Glauber dynamics of the Ising model with mixed couplings on the martini lattice

Every site of the martini lattice, a honeycomb with every second site replaced by a triangle (each triangle site has 2 triangle bonds and 1 linking bond; each lone site has 3 linking bonds) has a spin + or −. A configuration's weight has a factor 3/2 per triangle bond with equal spins and 2/3 per linking bond with equal spins. At rate 1 each site is redrawn given the rest. Bound the generator's least nonzero decay rate Δ, for all large periodic systems whose sides are multiples of 6 cells.

All bounds and ranges are rounded outwards (lower limits down, upper ones up). The percentage width comes from the printed bounds.

Dobrushin's bound. A one-site difference between two coupled copies heals at rate 1. It spreads to a neighbour no faster than its influence, the total variation by which it changes that neighbour's law. So Δ ≥ 1 − Σ influence. Throughout, outside neighbours are treated as independent, even if shared or adjacent, which only adds cases. A site's law, as one neighbour (the partner) changes, with one row for each value of its odds:
other neighbours | odds +:− without the partner | P(+) if the partner is +, − | influence
triangle site, triangle bond:
triangle +, linking + | 1:1 | 3/5, 2/5 | 1/5
triangle +, linking − | 9:4 | 27/35, 3/5 | 6/35
triangle −, linking + | 4:9 | 2/5, 8/35 | 6/35
triangle site, linking bond:
triangle ++ | 9:4 | 3/5, 27/35 | 6/35
triangle +− | 1:1 | 2/5, 3/5 | 1/5
triangle −− | 4:9 | 8/35, 2/5 | 6/35
lone site, linking bond:
linking ++ | 4:9 | 8/35, 2/5 | 6/35
linking +− | 1:1 | 2/5, 3/5 | 1/5
linking −− | 9:4 | 3/5, 27/35 | 6/35
Here 1 − max(2·1/5 + 1·1/5, 3·1/5) gives Δ ≥ 2/5.

Pairs. Minus the generator is a sum H of projectors hₓ = 1 − (conditional average over site x), which commute unless adjacent, so H² ≥ H + Σ{h,h′} over bonds. Also {h,h′} ≥ −c(th + h′/t) for any t > 0, with c the two sites' maximal correlation given the rest. The largest distinct values:
bond | their odds without each other | joint weights | c²
triangle | 1:1, 1:1 | [[3,2], [2,3]] | 5²/(5·5·5·5) = 1/25
linking | 1:1, 1:1 | [[2,3], [3,2]] | 5²/(5·5·5·5) = 1/25
So the largest c on each bond equals the largest influence, and this gains nothing on Dobrushin.

The coefficient of h may depend on the other sites, which h leaves alone. An exact check shows {h,h′} + ah + a′h′ ≥ 0 with these a, listed by the site's odds without its partner, for partner +, −:
triangle site, triangle bond: 1:1 → 0.21, 0.21; 9:4 → 0.19, 0.17; 4:9 → 0.17, 0.19
lone site, linking bond: 4:9 → 0.19, 0.17; 1:1 → 0.21, 0.21; 9:4 → 0.17, 0.19
triangle site, linking bond: 9:4 → 0.17, 0.19; 1:1 → 0.2, 0.2; 4:9 → 0.19, 0.17
Over its bonds, a site's a add up, for example, to 2·0.21 + 0.17 = 0.59 amid triangle ++, linking + (triangle); 0.21 + 0.17 + 0.2 = 0.58 amid triangle +−, linking + (triangle); 2·0.19 + 0.19 = 0.57 amid triangle ++, linking − (triangle); 0.21 + 0.17 + 0.2 = 0.58 amid triangle +−, linking − (triangle); 2·0.21 + 0.17 = 0.59 amid triangle −−, linking − (triangle); 0.17 + 2·0.21 = 0.59 amid linking ++− (lone); 2·0.21 + 0.17 = 0.59 amid linking +−− (lone). The largest possible sum is 0.59, so Δ ≥ 0.41.

Clusters. A semidefinite program shares the products in H² among the bonds and the connected sets of k sites, so that each set's Σb{h,h′} + Σah is ≥ 0 for every boundary. Then Δ ≥ 1 − Σa, summed over the sets that contain a site.
k | shapes | boundary cases | Δ ≥ (each a constant) | Δ ≥ (each a depends on the neighbours) | unknowns in the latter | seconds
2 | 2 | 15 | 0.399 | 0.435 | 18 | 0.01
3 | 3 | 49 | 0.432 | 0.4435 | 62 | 0.06
4 | 4 | 91 | 0.4395 | 0.4445 | 106 | 0.4
5 | 5 | 195 | 0.4435 | 0.4455 | 184 | 6
Without the positive products of non-neighbours, k = 5 gives 0.4447.

Upper bound. Δ ≤ ⟨H²⟩/⟨H⟩ for any test function. Take Σεₓuₓ, with u = 1, −1 on +, − and ε changing sign across linking bonds only. With dₓ = hₓuₓ, the ratio is 1 + 2Σ_bonds Re(ε*ε′)⟨dd′⟩/Σ_sites |ε|²⟨d²⟩. Each average lies between its extremes over all boundary conditions of a surrounding patch:
patch | ⟨d²⟩ triangle | ⟨d²⟩ lone | ⟨dd′⟩ triangle | ⟨dd′⟩ linking | Δ ≤
6 sites (0.02 s) | 0.868 to 0.881 | 0.873 to 0.899 | −0.164 to −0.159 | 0.158 to 0.165 | 0.464
10 sites (0.02 s) | 0.873 to 0.877 | 0.886 to 0.89 | −0.1625 to −0.1617 | 0.161 to 0.163 | 0.4501
14 sites (0.04 s) | 0.8746 to 0.8754 | 0.8881 to 0.8891 | −0.1624 to −0.1618 | 0.1618 to 0.1622 | 0.4477
20 sites (0.5 s) | 0.8749 to 0.8753 | 0.8885 to 0.8888 | −0.16214 to −0.16207 | 0.16197 to 0.16205 | 0.4469
Per cell, the last is 1 + (−6·0.16207 − 6·0.16197)/(3·0.8753 + 0.8888). So 0.4455 ≤ Δ ≤ 0.4469, a width of 0.31% of the upper bound.